Particular solutions in a convex hexagon

The vertices are A(0, 0), B(3, 0), C(6, 1), D(7, 3), E(6, 4) and F(3, 4), anticlockwise. Enclose the lowest eigenvalues of the continuum −∇² with hard walls.

Bounds are rounded outwards (lower ones down, upper ones up), and the relative error ε is rounded up.

In polar coordinates about a corner, with θ = 0 on the next side and continuous across the polygon, write [ν] = J_ν(1.11r) sin νθ. If ν is a multiple of 180°/angle, this vanishes on both adjacent sides. The sum u of the terms below solves −∇²u = 1.11²u exactly, and is fitted to be small on the walls. Every fit starts from an accurate finite-element estimate of the level.

corner | angle | terms | r, θ at (4, 2) | value there
A | 53.13° | −2.44[3.388] | 4.472, 26.6° | −0.9974
B | 161.57° | −0.62[1.114] − 1.72[2.228] − 2.04[3.342] − 2.54[4.456] | 2.236, 45.0° | −1.0257
C | 135° | 2.19[4/3] − 1.3[8/3] + 1.78[4] | 2.236, 90.0° | 1.3315
D | 108.43° | 0.48[1.660] − 0.56[3.320] | 3.162, 63.4° | 0.2791
E | 135° | 0.57[4/3] + 0.46[8/3] − 1.6[4] | 2.828, 45.0° | 0.3621
F | 126.87° | 2.15[1.419] − 1.21[2.838] + 1.71[4.256] | 2.236, 63.4° | 1.0514

side | u at its midpoint, corner by corner | proved bound on its size along the side
AB | 0.296 − 0.129 − 0.276 + 0.103 = −0.006 | 0.038
BC | −0.361 + 0.257 + 0.518 − 0.407 = 0.007 | 0.025
CD | 0.3676 − 1.2595 + 0.0188 + 0.8763 = 0.0032 | 0.013
DE | 0.6606 − 1.3963 + 0.2433 + 0.5048 = 0.0124 | 0.016
EF | −0.0748 + 0.2117 − 0.1477 + 0.0156 = 0.0048 | 0.016
FA | 0.2712 + 0.5451 − 0.1491 − 0.6630 = 0.0042 | 0.018

On the disc of radius 1.55 about (4, 2), the angular mean of u is 1.001 J₀(1.11r), whose square integrates to 1.001²π×1.55²(J₀² + J₁²), with J₀ = 0.386 and J₁ = 0.579 at the rim. So ‖u‖ ≥ 1.91. Then ε = (wall maximum)√area/‖u‖ ≤ 0.038√18/1.91 ≤ 0.085, and Moler–Payne puts a level between 1.11²/(1 ± ε), in [1.13, 1.35]. It is λ₁, since finite elements prove λ₂ ≥ 2.34. Longer sums, with the wavenumber refitted, give:

terms | relative error ε | lower | upper | time
24 | 0.0052 | 1.231 | 1.245 | 0.3 s
32 | 0.00065 | 1.2368 | 1.2385 | 0.3 s
40 | 1.5×10⁻⁵ | 1.237586 | 1.237624 | 0.3 s
48 | 1.2×10⁻⁶ | 1.2376034 | 1.2376065 | 0.4 s

With one corner left out and all 40 terms placed at the others, ε is 0.018 without F (ν = 1.419), 0.016 without B (ν = 1.114), 0.016 without C (ν = 4/3), 0.0099 without E (ν = 4/3), 0.0025 without D (ν = 1.660) and 3.4×10⁻⁵ without A (ν = 3.388).

Higher levels are enclosed in the same way, and numbered by finite-element bounds on their neighbours.

level | the one before ≤ | the next ≥ | ε, 48 terms | enclosure
2 | 1.24 | 3.58 | 2.8×10⁻⁶ | 2.366070 to 2.366084
3 | 2.37 | 3.95 | 8.2×10⁻⁶ | 3.625202 to 3.625263
4 | 3.63 | 5.42 | 1.9×10⁻⁵ | 4.01094 to 4.01110